Bounds on the magnetization of the Hubbard model on a chain with triangles, 7-rings and five sites per cell at n = 1

Spin-½ electrons move on an infinite one-dimensional lattice with sites A, B, C, D and E in each cell. Each cell's bonds, with the far end's cell offset in brackets, are of four types:
  α: A–C, C–D
  β: B–D, B–A(1)
  γ: D–E, A–E(1)
  δ: D–A(1)
Coordination numbers are 4 for A and D, and 2 for B, C and E.

  H = −Σ_bonds t T_ij + Σ_sites U d_i,

with T_ij = Σ_σ (c†_iσ c_jσ + h.c.), n_i = n_i↑ + n_i↓ and d_i = n_i↑ n_i↓. Here t = 1 and U = 3. There is n = 1 electron per site. Let m be twice the total Sᶻ per site, and e(m) the lowest energy per site at that m. How large can m be in a ground state, with and without a field term −b m?

Bounds are rounded outwards (lower ones down, upper ones up), the lines' intercepts down and trial values Φ up; a tiny safety margin can shift even round values. Percentages come from the printed numbers, and the percentage of saturation is rounded up.

Lower bounds come from Anderson's argument. In a symmetry-averaged state equivalent terms have equal means, so one cell of H − μ Σ n_i − 2bSᶻ has the same mean as any cluster operator h with the same total coefficient for each type of term. That mean is at least the lowest level of h over all particle numbers, or the sum of these if several clusters share h. The equivalent sites are A ~ D. The coefficients are optimized on the sites B0 C0 D0 A1 (I) and B0 D0 E0 A1 (II), and then on B0 C0 D0 E0 A1 C1 E2, in 1 s a point. Sites are named by position, so B1 is site B of cell 1. Upper bounds are from matrix-product states of bond dimension up to 56. The gap between the two is given relative to the energy 0.788 that the lowest trial state gains over uncorrelated sites, filled at random so as to minimize just the on-site terms. These have energy 0.

At m = 1/5, with sites numbered from 1 as listed, the coefficients on four sites, at μ = 1.4 and b = 0.28, round to
  h on I = −2 T_23 − 0.8 T_13 − 0.2 T_14 − 0.5 T_34 + 3.02 d_3 − 0.02 d_4 + 1.5 d_1 + 3 d_2 − 1.38 n_3 − 0.02 n_4 − 0.7 n_1 − 1.4 n_2 − 0.51 Sᶻ_3 − 0.05 Sᶻ_4 − 0.28 Sᶻ_1 − 0.56 Sᶻ_2.
  h on II = −0.8 T_12 − 0.2 T_14 − 2 T_23 − 0.5 T_24 + 3.02 d_2 − 0.02 d_4 + 1.5 d_1 + 3 d_3 − 1.38 n_2 − 0.02 n_4 − 0.7 n_1 − 1.4 n_3 − 0.51 Sᶻ_2 − 0.05 Sᶻ_4 − 0.28 Sᶻ_1 − 0.56 Sᶻ_3.
With 0, 1, 2, … electrons the lowest levels are about 0.00, −3.81, −6.05, −6.805, −6.805, −6.803, −5.92, −3.52, 0.50 on I; 0.00, −3.81, −6.05, −6.805, −6.805, −6.803, −5.92, −3.52, 0.50 on II. The proved minima give e ≥ [−6.8047 − 6.8047 + 1.4 × 5 + 0.28]/5 ≥ −1.266.

At m = 13/15, the coefficients on four sites, at μ = 1.35 and b = 1.87, round to
  h on I = −2 T_23 − 0.55 T_13 − 0.45 T_14 − 0.5 T_34 + 3.29 d_3 − 0.29 d_4 + 1.48 d_1 + 3 d_2 − 1.56 n_3 + 0.21 n_4 − 0.67 n_1 − 1.35 n_2 − 2.91 Sᶻ_3 − 0.83 Sᶻ_4 − 1.89 Sᶻ_1 − 3.74 Sᶻ_2.
  h on II = −0.55 T_12 − 0.45 T_14 − 2 T_23 − 0.5 T_24 + 3.29 d_2 − 0.29 d_4 + 1.52 d_1 + 3 d_3 − 1.56 n_2 + 0.21 n_4 − 0.68 n_1 − 1.35 n_3 − 2.91 Sᶻ_2 − 0.83 Sᶻ_4 − 1.85 Sᶻ_1 − 3.74 Sᶻ_3.
The levels are about 0.00, −5.19, −7.15, −8.052, −8.055, −8.055, −6.68, −4.68, 0.74 on I; 0.00, −5.19, −7.15, −8.042, −8.045, −8.044, −6.67, −4.66, 0.76 on II. The proved minima give e ≥ [−8.0551 − 8.0451 + 1.35 × 5 + 1.87 × 13/3]/5 ≥ −0.250.

The table's other lower bounds, including all those on 7 sites, come from separate certificates that are not shown. Unless stated otherwise, what follows uses the better lower bound in each row. Full polarization is m = 1. Each certificate holds at every m, as a line of slope b below e(m).
m | lower bound, 4 sites | lower bound, 7 sites | upper bound | gap | the better bound's line
0 | −1.270 | −0.917 | −0.781 | 17% | −0.917
1/5 | −1.266 | −0.917 | −0.788 | 16% | −0.917
2/5 | −1.047 | −0.882 | −0.693 | 24% | −1.329 + 1.116m
3/5 | −0.748 | −0.648 | −0.551 | 12% | −1.355 + 1.177m
4/5 | −0.374 | −0.345 | −0.285 | 7.6% | −1.721 + 1.72m
13/15 | −0.250 | −0.230 | −0.192 | 4.8% | −1.721 + 1.72m
The fully polarized state is a single product state, with e(1) = 0 exactly.

Without a field, no line may lie above a trial energy at the ground state's m. Here the state with m = 1/5 reaches −0.788, so m ≤ (−0.788 + 1.355)/1.177 ≤ 0.49. That is 49% of saturation at most. By convexity and spin reversal e(0) is the minimum, so full polarization costs at least 0.000 + 0.788 = 0.788 and at most 0.000 + 0.917 = 0.917 per site. To beat the state with m = 13/15, saturation needs b ≥ (0.000 + 0.192)/(2/15) ≥ 1.440.

In a field, m minimizes e − bm. A line a + sm and a trial value Φ of e − bm then require a + (s − b)m ≤ Φ.
  At b = 0.3 the state with m = 1/5 reaches −0.848, so m ≤ (−0.848 + 1.355)/(1.177 − 0.3) ≤ 0.58.
  At b = 0.7 the state with m = 2/5 reaches −0.973, so m ≥ (−0.973 + 0.917)/(0 − 0.7) ≥ 0.08 and m ≤ (−0.973 + 1.721)/(1.72 − 0.7) ≤ 0.74.
  At b = 1 the state with m = 3/5 reaches −1.151, so m ≥ (−1.151 + 0.917)/(0 − 1) ≥ 0.23 and m ≤ (−1.151 + 1.721)/(1.72 − 1) ≤ 0.80.
  At b = 1.4 the state with m = 13/15 reaches −1.405, so m ≥ (−1.405 + 0.917)/(0 − 1.4) ≥ 0.34 and m ≤ (−1.405 + 1.721)/(1.72 − 1.4) ≤ 0.99.

Convexity also brackets the field that holds a given m between chords (lower limits under 0.01 are left out):
  m = 1/5: b ≤ (−0.551 + 0.917)/0.4 ≤ 0.92
  m = 2/5: b ≤ (0.000 + 0.882)/0.6 ≤ 1.47
  m = 3/5: b ≥ (−0.648 + 0.788)/0.4 ≥ 0.35 and b ≤ (0.000 + 0.648)/0.4 ≤ 1.62
  m = 4/5: b ≥ (−0.345 + 0.551)/0.2 ≥ 1.03 and b ≤ (0.000 + 0.345)/0.2 ≤ 1.73
  m = 13/15: b ≥ (−0.230 + 0.551)/(4/15) ≥ 1.20 and b ≤ (0.000 + 0.230)/(2/15) ≤ 1.73